Raising a lower bound a few Pauli strings at a time: one C–O σ bond and one lone pair of the molecule CCC(O)=C=N

The molecule C₄H₇NO (SMILES CCC(O)=C=N, with its heavy atoms numbered from the left). Bond lengths in Å: C3–O 1.39. We keep 4 electrons in 3 atom-centred combinations of RHF/6-31G orbitals, and freeze the other 42. They are 1 = sp(C3→O), 2 = sp(O→C3), 3 = p(O).

Let a_p and b_p remove an up and a down electron from orbital p, and E_pq = a_p†a_q + b_p†b_q. Then H = Σ h_pq E_pq + ½ Σ (pq|rs) (E_pq E_rs − δ_qr E_ps) is defined by these rounded integrals, with h_pq = h_qp and (pq|rs) = (qp|rs) = (rs|pq). Any others are set to zero. That can drop small repulsion integrals, apart from their mean field, which we add to h. With that and the rounding, this H is only a model of the active space. Energies are in millihartree.
h11 = −1835, h22 = −2888, h33 = −2483, h12 = −508, h13 = −1, h23 = −1
(11|11) = 799, (11|22) = 538, (11|33) = 425, (22|22) = 1031, (22|33) = 762, (33|33) = 752
(12|12) = 15, (13|13) = 8, (23|23) = 71
(11|12) = 27, (22|23) = 2, (33|12) = −9
(13|23) = 7

Number the spin orbitals so that c_p = a_p and c_(p+3) = b_p. The Jordan–Wigner transformation gives each a qubit, with c_j = Z_1⋯Z_(j−1)(X_j + iY_j)/2, so that its occupation is (1 − Z_j)/2. Then H is the average of this sum and its image under the exchange of up and down, j ↔ j + 3:
−4882.5 + 484 Z1 + 1115.5 Z2 + 959.5 Z3 − 507 Y1Y2 − 507 X1X2 + 261.5 Z1Z2 + 208.5 Z1Z3 + 199.75 Z1Z4 + 269 Z1Z5 + 212.5 Z1Z6 + 345.5 Z2Z3 + 257.75 Z2Z5 + 381 Z2Z6 + 188 Z3Z6 − Y1Z2Y3 − X1Z2X3 − 13.5 Y1Y2Z4 − 13.5 X1X2Z4 + 8 Y1Y2Z3 + 4.5 Y1Y2Z6 + 8 X1X2Z3 + 4.5 X1X2Z6 − Y2Y3Z5 − X2X3Z5 + 3.75 Y1Y2Y4Y5 + 7.5 Y1Y2X4X5 + 3.75 X1X2X4X5 + 17.75 Y2Y3Y5Y6 + 35.5 Y2Y3X5X6 + 17.75 X2X3X5X6 + 3.5 Y1Z2Y3Y5Y6 + 3.5 Y1Z2Y3X5X6 + 3.5 X1Z2X3Y5Y6 + 3.5 X1Z2X3X5X6 + 2 Y1Z2Y3Y4Z5Y6 + 4 Y1Z2Y3X4Z5X6 + 2 X1Z2X3X4Z5X6

E₀ is the lowest energy of this finite-basis H for N↑ = 2 up and N↓ = 2 down electrons. ⟨H⟩ is linear in the moments, the expectation values of Pauli strings. As H is real, we can take the state to be real. Then strings with an odd number of Y's have moment zero, and so do those that change N↑ by an odd number. We also average the state over the exchange, so that images have the same moment. Minimizing ⟨H⟩ over all values of the moments that meet a chosen set of necessary conditions is a semidefinite program, and gives a lower bound (the moment or sum-of-squares hierarchy, or bootstrap).

The conditions that we impose are:
- Box bounds: every moment is within ±1.
- The square O†O has ⟨O†O⟩ ≥ 0 for every real combination O of the operators in a chosen basis, so that their moment matrix ⟨A†B⟩ is positive semidefinite. The basis can hold 1 and any string that is quadratic in the fermions: a single Z, or X or Y on each of two qubits with Z's between them, times i if it has one Y. The matrix has two blocks: mixed, for those that change N↑ by one, and same-spin, for the others. A moment enters the program when it first appears in H or in a condition, so a larger basis can bring new unknowns. So we test a candidate on the known part of its matrix, leaving out the operators whose products with it are new moments.
- Sum rules: ⟨(2N↑ − 4)P⟩ = ⟨(2N↓ − 4)P⟩ = 0 for every operator P that the basis can hold, where 2N↑ = 3 − Z1 − Z2 − Z3 and 2N↓ = 3 − Z4 − Z5 − Z6.

This H is small enough to diagonalize, so we do that first. To make a trial state, we take the main kets of the exact lowest state, and optimize and round their amplitudes. This trial state, which we don't normalize, gives an upper bound. Its kets give the qubits in order, with Z = 1 on 0 and Z = −1 on 1.
ψ = 20|011011⟩ + 18|011101⟩ + 18|101011⟩ + 11|101101⟩
Its energy is U ≈ −6999.200. By the gap we mean U minus the lower bound, and by a gain or loss a rise or fall of the lower bound. We also use E₀ to judge our progress and decide when to stop.

We start with these operators in the basis:
Block same-spin: 1
The bound is then −7608.

At each step we look for single operators or small groups that would rule out the current minimizer, and shortlist them, mainly by cheap estimates that use ψ. We try each candidate by solving again, and keep the one that raises the bound most per operator. Those that we show or work through are picked afterwards: the winner, and a sample that favours large gains and violations. Choices are made before rounding, and ties or very near ties are broken arbitrarily. Gains, losses and computed bounds follow from the rounded gaps, so a very small gain or loss shows as zero. Moments, matrix entries, weights and other diagnostics are each rounded from unrounded values, so they can disagree in the last digits, or show as zero when small. Numbers are computed in floating point unless they are called proved. Proved bounds are rounded outwards, and the windows between them come from the printed numbers. By the minimizer we mean the optimal moments, taken near their analytic centre if they aren't unique.

In tables, O combines the new operators, and perhaps some already in the basis, so that its square has a negative average at the minimizer.

Steps 1 to 6, showing only what we keep:
step | gap | add | O | ⟨O†O⟩ | in ψ | gain
1 | 609 | Z1, iY1X2, Z4 | Z1 + 0.9 Z4 − 0.5 iY1X2 − 0.9 | −3.3 | 0.90 | 371
2 | 238.4 | Y1Y2 | Y1Y2 + 0.6 iY1X2 − 0.6 Z4 − 0.5 | −1.3 | 0.54 | 49.2
3 | 189.2 | Z2, Z6 | Z6 + 0.7 Y1Y2 − 0.7 Z2 | −0.82 | 0.31 | 52.4
4 | 136.8 | X4X5 | Y1Y2 + X4X5 − 1 | −2.8 | 1.0 | 24.3
5 | 112.5 | X1X2 | X1X2 + X4X5 − 1 | −2.8 | 1.0 | 7.3
6 | 105.2 | Y4Y5 | Y1Y2 + Y4Y5 − 1 | −2.8 | 1.0 | 7.0

The dual solution is a certificate: it writes ⟨H⟩ as the bound plus nonnegative terms, such as weighted squares. A term's slack is its value in ψ, so the slacks add up to the gap and show where the bound, or ψ, falls short. In a tight certificate, an operator's square can therefore have a large weight only if the operator nearly annihilates ψ. A certificate's split into squares isn't unique, so squares that we quote in different places can come from different splits.

Step 7. The gap is 98.2. We try 23 candidates, and show 10.
The off-diagonal moments that lower the minimizer's energy most, relative to ψ, are ⟨Y2Y3X5X6⟩ = −1 (0.00 in ψ; coefficient 35.5 in ⟨H⟩, counting every term with this moment), ⟨Y2Y3Y5Y6⟩ = −1 (0.00 in ψ; coefficient 17.75 in ⟨H⟩), ⟨X2X3X5X6⟩ = −1 (0.00 in ψ; coefficient 17.75 in ⟨H⟩) and ⟨Y1Z2Y3X4Z5X6⟩ = −1 (0.00 in ψ; coefficient 4 in ⟨H⟩).
add | O | ⟨O†O⟩ | in ψ | gain
Y1Z2Y3 | Z2 + 0.7 Z1 + 0.7 Y1Z2Y3 | −0.82 | 0.58 | 2.0
X1Z2X3 | Z2 + 0.7 Z1 + 0.7 X1Z2X3 | −0.82 | 0.58 | 2.0
X1Z2X3, Y2Y3, X5X6 | X1Z2X3 + Y2Y3 + X5X6 | −2.9 | 1.1 | 10.8
Y2Y3 | Y1Y2 + 0.8 Y2Y3 + 0.8 Z6 | −1.3 | 0.75 | 3.0
Y2Y3, Y5Y6, X5X6 | Y5Y6 + X5X6 − 0.9 Z2 + 0.9 Y2Y3 | −4.1 | 3.1 | 21.4
Y2Y3, X2X3, X5X6 | X5X6 − 0.6 Z2 + 0.6 Y2Y3 + 0.6 X2X3 | −1.7 | 1.9 | 21.4
X2X3 | X1X2 + 0.8 X2X3 + 0.8 Z6 | −1.3 | 0.75 | 3.0
iX2Y3 | Y1Y2 − 0.7 X1X2 − 0.7 iX2Y3 | −0.82 | 0.58 | 2.0
Y4Z5Y6 | Y4Z5Y6 − Z6 − 1.4 | −1.6 | 1.2 | 2.0
iY1Z2Z3Z4Z5X6, iY2Z3Z4Z5X6, iX3Z4Y5 | iX3Z4Y5 + 0.7 iY1Z2Z3Z4Z5X6 + 0.7 iY2Z3Z4Z5X6 | −0.82 | 2.0 | 3.3
We keep Y2Y3, Y5Y6 and X5X6. The new certificate has Y2Y3 in the square of Y2Y3 + 0.99 X5X6 + 0.49 Y5Y6 − 0.06 iY1X2 + …, with weight 18, and its cross terms with Y2Y3 supply all of the coefficient 17.75 of ⟨Y2Y3Y5Y6⟩ in ⟨H⟩.

Step 8. The gap is 76.8. We try 23 candidates, and show 7.
The minimizer has ⟨Y1Z2Y3X5X6⟩ = −1 (0.00 in ψ; coefficient 3.5 in ⟨H⟩), ⟨X2X3X5X6⟩ = −1 (0.00 in ψ; coefficient 17.75 in ⟨H⟩) and ⟨Y1Y2Z3⟩ = −0.96. For O = X2X3 + Y4Z5Y6 + X5X6,
⟨O†O⟩ = 3 + 2⟨Y1Z2Y3X5X6⟩ + 2⟨X2X3X5X6⟩ + 2⟨Y1Y2Z3⟩ = 3.00 − 2.00 − 2.00 − 1.92 = −2.92, against 1.1 in ψ.
Adding X2X3 and Y4Z5Y6 would bring in the new moments ⟨Y1Z2Y3Y4Y5⟩ and ⟨Y1Z2Y3X4X5⟩, and constrain ⟨X2X3X5X6⟩, ⟨Y1Z2Y3Y5Y6⟩ and ⟨Y1Z2Y3X5X6⟩, whose box-bound terms have slack 18 + 4 + 4 = 26. They gain 36.3, and separately they gain 26.1 and 6.8.
Other candidates:
add | O | ⟨O†O⟩ | in ψ | gain
X1Z2X3 | X1Z2X3 + Y2Y3 + X5X6 | −2.7 | 1.1 | 10.3
X1Z2X3, Y4Z5Y6 | X1Z2X3 + Y2Y3 + Y4Z5Y6 + X5X6 | −7.6 | 0.18 | 17.2
iY2X3 | Y2Y3 + 0.8 iY2X3 + 0.7 X5X6 | −0.70 | 0.53 | 34.1
X2X3 | X5X6 + 0.8 X2X3 + 0.7 Y2Y3 | −1.0 | 1.9 | 26.1
iX5Y6 | X5X6 − 0.8 iX5Y6 + 0.7 Y2Y3 | −0.70 | 0.53 | 18.6
X1Z2Z3X4, Y3Z4Z5Y6, iX3Z4Z5Y6 | Y3Z4Z5Y6 − 0.7 X1Z2Z3X4 + 0.7 iX3Z4Z5Y6 | −0.82 | 0.58 | 4.0
We keep iY2X3. To see why iY2X3 and Y2Y3 go together, note that iY2X3|011011⟩ = −Y2Y3|011011⟩. So this ket of ψ is annihilated by iY2X3 + Y2Y3. Its square averages to 0 in ψ, against 1.0 for iY2X3 alone. The new certificate has iY2X3 in the square of Y2Y3 + iY2X3 + 0.1 X5X6 + 0.05 Y5Y6 + …, with weight 183.

Step 9. The gap is 42.7. We try 23 candidates, and show 9.
Terms with most slack, taking at most one from each block: 18(1 + ⟨X2X3X5X6⟩) has 18; 4.0(1 + ⟨Y1Z2Y3X4Z5X6⟩) has 4.0.
(a) The minimizer has ⟨Y1Z2Y3X4Z5X6⟩ = −1 (0.00 in ψ; coefficient 4 in ⟨H⟩), ⟨Y1Z2Y3Y5Y6⟩ = −1 (0.00 in ψ; coefficient 3.5 in ⟨H⟩), ⟨X1Z2X3X5X6⟩ = −1 (0.00 in ψ; coefficient 3.5 in ⟨H⟩), ⟨Y1Y2Z3⟩ = −0.95, ⟨X1X2Z3⟩ = −0.95 and ⟨Y2Y3X5X6⟩ = −0.09. For O = Y1Z2Y3 + X4Z5X6 + 0.8 X2X3 + 0.8 Y5Y6,
⟨O†O⟩ = 3.28 + 2⟨Y1Z2Y3X4Z5X6⟩ + 1.6⟨Y1Y2Z3⟩ + 1.6⟨Y1Z2Y3Y5Y6⟩ + 1.6⟨X1Z2X3X5X6⟩ + 1.6⟨X1X2Z3⟩ + 1.28⟨Y2Y3X5X6⟩ = 3.28 (diagonal) − 8.36 (cross terms) = −5.08, against 0.23 in ψ.
Adding Y1Z2Y3, X2X3 and X4Z5X6 would bring in 4 new moments, and constrain ⟨X2X3X5X6⟩, ⟨Y1Z2Y3X4Z5X6⟩, ⟨Y1Z2Y3Y5Y6⟩, ⟨Y1Z2Y3X5X6⟩ and 2 more, whose box-bound terms have slack 17.8 + 4.0 + 3.5 + 3.5 + 7.0 = 35.8. They gain 23.6, and separately they gain 3.9, 2.6 and 3.6.
(b) The minimizer has ⟨X1Z2X3Y5Y6⟩ = −1 (0.00 in ψ; coefficient 3.5 in ⟨H⟩) and ⟨Z2Z3⟩ = 0.23. For O = X1Z2X3 + 0.8 Y5Y6 + 0.8 X5X6,
⟨O†O⟩ = 2.28 + 1.6⟨X1Z2X3Y5Y6⟩ + 1.6⟨X1Z2X3X5X6⟩ − 1.28⟨Z2Z3⟩ = 2.28 − 1.60 − 1.60 − 0.29 = −1.21, against 2.0 in ψ.
Adding X1Z2X3 would bring in the new moments ⟨X1Z2X3Y4Y5⟩ and ⟨X1Z2X3X4X5⟩, and constrain ⟨X1Z2X3Y5Y6⟩ and ⟨X1Z2X3X5X6⟩, whose box-bound terms have slack 3.5 + 3.5 = 7.0. It gains 6.5.
Gains from other candidates: Y1Z2Y3 and X2X3 → 12.6; X1Z2X3, X2X3 and Y4Z5Y6 → 23.4; X1Z2X3 and Y4Z5Y6 → 14.0; X1Z2X3 and X4Z5X6 → 8.9; X2X3 → 2.6; X2X3 and Y4Z5Y6 → 12.9; iX1Z2Z3Z4Y5, iX2Z3Z4Y5 and iY3Z4Z5X6 → 3.2.
We keep Y1Z2Y3, X2X3 and X4Z5X6. Note that Y1Z2Y3|101011⟩ = −X2X3|011011⟩. These kets have amplitudes 18 and 20 in ψ, so they cancel in Y1Z2Y3 + 0.9 X2X3. Its square averages to 0.092 in ψ, against 1.0 for Y1Z2Y3 alone. The new certificate has Y1Z2Y3 in the square of iY2X3 + 0.87 Y2Y3 − 0.54 X2X3 − 0.4 Y1Z2Y3 − 0.19 X5X6 + …, with weight 24, and its cross terms with Y1Z2Y3 supply all of the coefficient 3.5 of ⟨Y1Z2Y3X5X6⟩ in ⟨H⟩.

Step 10. The gap is 19.07. We try 22 candidates, and show 10.
Off the diagonal, the energy is lowered most by ⟨X2X3X5X6⟩ = −0.94 (0.00 in ψ; coefficient 17.75 in ⟨H⟩), ⟨Y1Z2Y3Y4Z5Y6⟩ = −1 (0.00 in ψ; coefficient 2 in ⟨H⟩) and ⟨X1Z2X3X4Z5X6⟩ = −1 (0.00 in ψ; coefficient 2 in ⟨H⟩).
The minimizer has ⟨Y1Z2Y3X5X6⟩ = 0.92 (0.00 in ψ; coefficient 3.5 in ⟨H⟩) and ⟨Z3⟩ = −1.00. For O = Y3Z4Z5Y6 + 0.7 X2Z3X4 + 0.7 iY3Z4Z5X6,
⟨O†O⟩ = 1.98 − 1.4⟨Y1Z2Y3X5X6⟩ + 1.4⟨Z3⟩ = 1.98 − 1.29 − 1.40 = −0.71, against 0.58 in ψ.
Adding X2Z3X4, iY3Z4Z5X6 and Y3Z4Z5Y6 gains 8.30.
Other candidates:
add | O | ⟨O†O⟩ | in ψ | gain
iY1Z2X3 | Y1Z2Y3 + 0.7 iY1Z2X3 − 0.7 X5X6 | −0.71 | 0.58 | 10.61
X1Z2X3 | X1Z2X3 − 0.7 iY2X3 + 0.7 X4Z5X6 | −0.76 | 0.64 | 1.85
iX1Z2Y3 | iY2X3 − X2X3 − 0.9 iX1Z2Y3 − 0.8 X5X6 | −0.25 | 1.3 | 4.44
iX2Y3 | X2X3 − 0.7 iX2Y3 + 0.7 X5X6 | −0.74 | 0.58 | 11.44
iY4Z5X6 | X5X6 + 0.7 X2X3 − 0.7 iY4Z5X6 | −0.68 | 0.64 | 10.32
iY4Z5X6, Y4Z5Y6, iX5Y6 | Y4Z5Y6 + 0.7 Y1Z2Y3 + 0.4 iY4Z5X6 + 0.4 iX5Y6 | −0.85 | 0.55 | 14.42
iX5Y6 | X5X6 + 0.7 X2X3 − 0.7 iX5Y6 | −0.74 | 0.58 | 11.92
iX2Z3Z4Y5, iY3Z4Z5X6, X3Z4Z5X6 | iY3Z4Z5X6 + 0.7 iX2Z3Z4Y5 − 0.7 X3Z4Z5X6 | −0.74 | 0.58 | 10.48
X2Z3Z4Z5X6, Y3Z4Y5, iX3Z4Y5 | Y3Z4Y5 − 0.7 X2Z3Z4Z5X6 + 0.7 iX3Z4Y5 | −0.74 | 0.58 | 10.48
We keep iX5Y6. Note that iX5Y6|011011⟩ = X5X6|011011⟩. So this ket of ψ is annihilated by iX5Y6 − X5X6. Its square averages to 0 in ψ, against 1.0 for iX5Y6 alone. The new certificate has iX5Y6 in the square of iX5Y6 − 0.99 X5X6 − 0.09 X2X3 − 0.09 Y2Y3 + …, with weight 95.

Step 11. The gap is 7.15. We try 22 candidates, and show 8.
Off the diagonal, the energy is lowered most by ⟨Y2Y3X5X6⟩ = −0.06 (0.00 in ψ; coefficient 35.5 in ⟨H⟩), ⟨Y1Z2Y3Y4Z5Y6⟩ = −1 (0.00 in ψ; coefficient 2 in ⟨H⟩) and ⟨X1Z2X3X4Z5X6⟩ = −1 (0.00 in ψ; coefficient 2 in ⟨H⟩).
The minimizer has ⟨X1Z2X3X4Z5X6⟩ = −1 (0.00 in ψ; coefficient 2 in ⟨H⟩) and ⟨X1X2⟩ = 0.95. For O = X1Z2X3 − 0.7 iY2X3 + 0.7 X4Z5X6,
⟨O†O⟩ = 1.98 − 1.4⟨X1X2⟩ + 1.4⟨X1Z2X3X4Z5X6⟩ = 1.98 − 1.33 − 1.40 = −0.75, against 0.64 in ψ.
Adding X1Z2X3 would constrain ⟨X1Z2X3X4Z5X6⟩, whose box-bound term has slack 2.0. It gains 1.86.
Other candidates:
add | O | ⟨O†O⟩ | in ψ | gain
Y4Z5Y6 | Y4Z5Y6 + 0.7 Y1Z2Y3 + 0.7 iX5Y6 | −0.75 | 0.64 | 1.86
iY1Z2Z3X4, X3Z4Z5X6, iX3Z4Z5Y6 | iX3Z4Z5Y6 + 0.7 iY1Z2Z3X4 − 0.7 X3Z4Z5X6 | −0.81 | 0.58 | 1.79
iY1Z2Z3Z4Z5X6, Y1Z2Z3Z4Z5Y6, X3X4 | Y1Z2Z3Z4Z5Y6 + 0.7 iY1Z2Z3Z4Z5X6 − 0.7 X3X4 | −0.81 | 0.58 | 1.79
Y1Z2Z3Z4Z5Y6, iY3X4, X3X4 | X3X4 − 0.7 Y1Z2Z3Z4Z5Y6 − 0.7 iY3X4 | −0.81 | 0.58 | 1.79
iX1Z2Z3Y4, X1Z2Z3Z4X5, iY3Z4Z5X6 | iX1Z2Z3Y4 − 0.7 X1Z2Z3Z4X5 + 0.7 iY3Z4Z5X6 | −0.75 | 0.64 | 1.39
iX1Z2Z3Y4, iY3Z4Z5X6, X3Z4Z5X6 | iY3Z4Z5X6 + 0.7 iX1Z2Z3Y4 − 0.7 X3Z4Z5X6 | −0.81 | 0.58 | 1.79
X1Z2Z3Z4Z5X6, iX1Z2Z3Z4Z5Y6, Y3Y4 | X1Z2Z3Z4Z5X6 − 0.7 iX1Z2Z3Z4Z5Y6 − 0.7 Y3Y4 | −0.81 | 0.58 | 1.79
We keep X1Z2X3. The new certificate has X1Z2X3 in the square of iY2X3 + 0.82 Y2Y3 − 0.16 X2X3 − 0.15 X1Z2X3 − 0.08 X4Z5X6 + …, with weight 80, and its cross terms with X1Z2X3 supply all of the coefficient 2 of ⟨X1Z2X3X4Z5X6⟩ in ⟨H⟩.

Step 12. The gap is 5.29. We try 22 candidates, and show 8.
Terms with most slack: 2.0(1 + ⟨Y1Z2Y3Y4Z5Y6⟩) has 2.0; the square of iY1X2 − 0.59 Z1 + 0.49 Z2 + 0.67 + … with weight 64 has 1.2.
Off the diagonal, the energy is lowered most by ⟨Y2Y3X5X6⟩ = −0.06 (0.00 in ψ; coefficient 35.5 in ⟨H⟩), ⟨Y1Z2Y3Y4Z5Y6⟩ = −1 (0.00 in ψ; coefficient 2 in ⟨H⟩), ⟨X2X3X5X6⟩ = −0.06 (0.00 in ψ; coefficient 17.75 in ⟨H⟩) and ⟨Y2Y3Y5Y6⟩ = −0.06 (0.00 in ψ; coefficient 17.75 in ⟨H⟩).
The minimizer has ⟨Y1Z2Y3Y4Z5Y6⟩ = −1 (0.00 in ψ; coefficient 2 in ⟨H⟩) and ⟨Y1Y2⟩ = 0.95. For O = iY1Z2Z3X4 + 0.7 Y1Z2Z3Z4Y5 + 0.7 iX3Z4Z5Y6,
⟨O†O⟩ = 1.98 − 1.4⟨Y1Y2⟩ + 1.4⟨Y1Z2Y3Y4Z5Y6⟩ = 1.98 − 1.33 − 1.40 = −0.75, against 0.64 in ψ.
Adding iY1Z2Z3X4, Y1Z2Z3Z4Y5 and iX3Z4Z5Y6 gains 1.39.
Other candidates:
add | O | ⟨O†O⟩ | in ψ | gain
Y4Z5Y6 | Y4Z5Y6 + 0.7 Y1Z2Y3 + 0.7 iX5Y6 | −0.75 | 0.64 | 1.87
iY1Z2Z3X4, Y1Z2Z3Y4, iX3Z4Z5Y6 | iY1Z2Z3X4 + iX3Z4Z5Y6 − 0.2 Y1Z2Z3Y4 | −0.054 | 1.9 | 0.06
iY1Z2Z3X4, Y3Z4Z5Y6, iX3Z4Z5Y6 | iX3Z4Z5Y6 + 0.7 iY1Z2Z3X4 + 0.7 Y3Z4Z5Y6 | −0.81 | 0.58 | 1.80
Y1Z2Z3Z4Z5Y6, iX2Z3Z4Z5Y6, X3X4 | Y1Z2Z3Z4Z5Y6 + 0.7 iX2Z3Z4Z5Y6 − 0.7 X3X4 | −0.75 | 0.64 | 1.39
Y1Z2Z3Z4Z5Y6, iY3X4, X3X4 | X3X4 − 0.7 Y1Z2Z3Z4Z5Y6 − 0.7 iY3X4 | −0.81 | 0.58 | 1.80
Y1Z2Z3Z4Z5Y6, X3X4, iX3Y4 | Y1Z2Z3Z4Z5Y6 − X3X4 − 0.2 iX3Y4 | −0.054 | 1.9 | 0.06
Y1Z2Z3Z4Z5Y6, X3X4, iX3Z4Y5 | X3X4 − 0.7 Y1Z2Z3Z4Z5Y6 − 0.7 iX3Z4Y5 | −0.75 | 0.64 | 1.39
We keep Y4Z5Y6.

Step 13. The gap is 3.42. We try 22 candidates.
Terms with most slack: the square of iY1X2 − 0.59 Z1 + 0.49 Z2 + 0.67 + … with weight 64 has 1.2.
Off the diagonal, the energy is lowered most by ⟨Y2Y3X5X6⟩ = −0.06 (0.00 in ψ; coefficient 35.5 in ⟨H⟩), ⟨Y2Y3Y5Y6⟩ = −0.06 (0.00 in ψ; coefficient 17.75 in ⟨H⟩), ⟨X2X3X5X6⟩ = −0.06 (0.00 in ψ; coefficient 17.75 in ⟨H⟩) and ⟨Y1Y2X4X5⟩ = 0.86 (0.93 in ψ; coefficient 7.5 in ⟨H⟩).
As a check, we then solve for each operator not yet in block same-spin, with these gains: iY1Z2X3 → 0.92; iX1Y2 → 0.29; iX1Z2Y3 → 0.64; iX2Y3 → 0.00; Z3 → 0.00; iY4X5 → 0.00; iY4Z5X6 → 0.64; iX4Y5 → 0.29; iX4Z5Y6 → 0.91; Z5 → 0.00; iY5X6 → 0.00.
The best of these is also the best of our candidates. We keep iY1Z2X3. Note that iY1Z2X3|011011⟩ = −Y1Z2Y3|011011⟩. So this ket of ψ is annihilated by iY1Z2X3 + Y1Z2Y3. Its square averages to 0 in ψ, against 1.0 for iY1Z2X3 alone. The new certificate has iY1Z2X3 in the square of iY1Z2X3 + 0.96 Y1Z2Y3 − 0.9 iY2X3 − 0.89 Y2Y3 + …, with weight 76.

Step 14. The gap is 2.504. We try 8 candidates, and show 5.
Off the diagonal, the energy is lowered most by ⟨Y2Y3X5X6⟩ = −0.04 (0.00 in ψ; coefficient 35.5 in ⟨H⟩), ⟨X2X3X5X6⟩ = −0.04 (0.00 in ψ; coefficient 17.75 in ⟨H⟩) and ⟨Y2Y3Y5Y6⟩ = −0.034 (0.000 in ψ; coefficient 17.75 in ⟨H⟩).
add | O | ⟨O†O⟩ | in ψ | gain
iX1Y2 | Y1Y2 − X1X2 + 0.7 iY1X2 + 0.7 iX1Y2 + 0.7 Y4Y5 − 0.7 X4X5 | −0.0056 | 0 | 0.201
iX1Z2Y3 | X1Z2X3 − iX1Z2Y3 + 0.4 X4Z5X6 + 0.37 Y5Y6 | −0.015 | 0.014 | 0.065
iY4Z5X6 | iY4Z5X6 + Y4Z5Y6 + 0.75 iX5Y6 − 0.74 X5X6 + 0.08 Y1Z2Y3 + 0.06 X1Z2X3 | −0.00077 | 0.012 | 0.006
iX4Y5 | X4X5 − iX4Y5 + 0.8 X1X2 − 0.8 Z4 − 1.5 | −0.0031 | 0.077 | 0.201
iX4Z5Y6 | X4Z5X6 − iX4Z5Y6 + 0.4 X1Z2X3 + 0.37 Y2Y3 | −0.015 | 0.014 | 0.083
We keep iX1Y2. Note that iX1Y2|011011⟩ = −iY1X2|011011⟩. So this ket of ψ is annihilated by iX1Y2 + iY1X2. Its square averages to 0 in ψ, against 1.0 for iX1Y2 alone. The new certificate has iX1Y2 in the square of iX1Y2 − 0.76 X1X2 + 0.64 Y1Y2 + 0.4 iY1X2 + 0.35 Z1 + …, with weight 412, and its cross terms with iX1Y2 supply −292 of the coefficient −507 of ⟨Y1Y2⟩ in ⟨H⟩.

Step 15. The gap is 2.303. We try 11 candidates, and show 6.
Gains from some candidates: iX1Z2Y3 → 0.064; iX2Y3 → 0.004; iX4Z5Y6 → 0.078; iX1Z2Z3Y4, iY3Z4Z5X6 and X3Z4Z5X6 → 0.002; X1Z2Z3Z4Z5X6, iX1Z2Z3Z4Z5Y6 and Y3Y4 → 0.002; X1Z2Z3Z4Z5X6, Y3Y4 and iX3Y4 → 0.002.
A larger group can help where its members can't. So when progress is slow, we may also add many of a block's operators at once, and repeatedly drop those that the certificate needs least. Of the groups along the way that are small enough for one step (never over 14) and keep over 15% of the gain that the pruning starts with, we take the one that gains most per operator. Blocks that lack fewer than four operators are left out. A dash means that the operators added gain too little to be worth pruning, or that pruning left no such group.
block | missing operators | gain from all | group left by pruning | its gain | per operator
same-spin | 9 | 0.078 | – | – | –
mixed | 36 | 1.951 | X1Z2Z3Z4X5, Y2Z3Y4, iY2Z3Z4X5, Y2Z3Z4Y5, X2Z3Z4X5, iX2Z3Z4Y5, iY3Z4Z5X6, Y3Z4Z5Y6, X3Z4Z5X6 | 1.723 | 0.191
We keep X1Z2Z3Z4X5, Y2Z3Y4, iY2Z3Z4X5, Y2Z3Z4Y5, X2Z3Z4X5, iX2Z3Z4Y5, iY3Z4Z5X6, Y3Z4Z5Y6 and X3Z4Z5X6.

With 30 operators added, the bound is −6999.780 and the gap is 0.580. We stop here to keep the program small.

Gains from completing one block: same-spin → 0.217; mixed → 0.228.
Putting every allowed operator into the basis would leave a gap of 0.352.

The sum-of-squares certificate for the conditions that we chose, rounded to rational numbers and verified in exact arithmetic, proves E₀ ≥ −6999.781. These are some of its main squares:
weight | operator | slack
480 | iY1X2 + 0.65 Y1Y2 + 0.63 Z2 − 0.35 X1X2 + … | 0.06
303 | iY3Z4Z5X6 + 0.5 Y3Z4Z5Y6 − 0.5 X3Z4Z5X6 + 0.03 iX2Z3Z4Y5 + … | 0.39
53 | iY2Z3Z4X5 − 0.47 X1Z2Z3Z4X5 + 0.47 Y2Z3Y4 + 0.18 iX2Z3Z4Y5 + … | 0.01
42 | Y2Y3 + 0.88 iY2X3 + 0.27 X5X6 − 0.22 iX5Y6 + … | 0.09
28 | Z6 + Z2 + 0.93 Z1 + 1 + … | 0.004
10 | Y1Z2Y3 + iY1Z2X3 + 0.13 Y5Y6 + 0.12 X4Z5X6 + … | 0.02

With the trial state, we have proved −6999.781 ≤ E₀ ≤ −6999.200, a window of 0.581. Our earlier diagonalization gave E₀ ≈ −6999.553, so the lower bound is off by 0.228 and the upper by 0.353.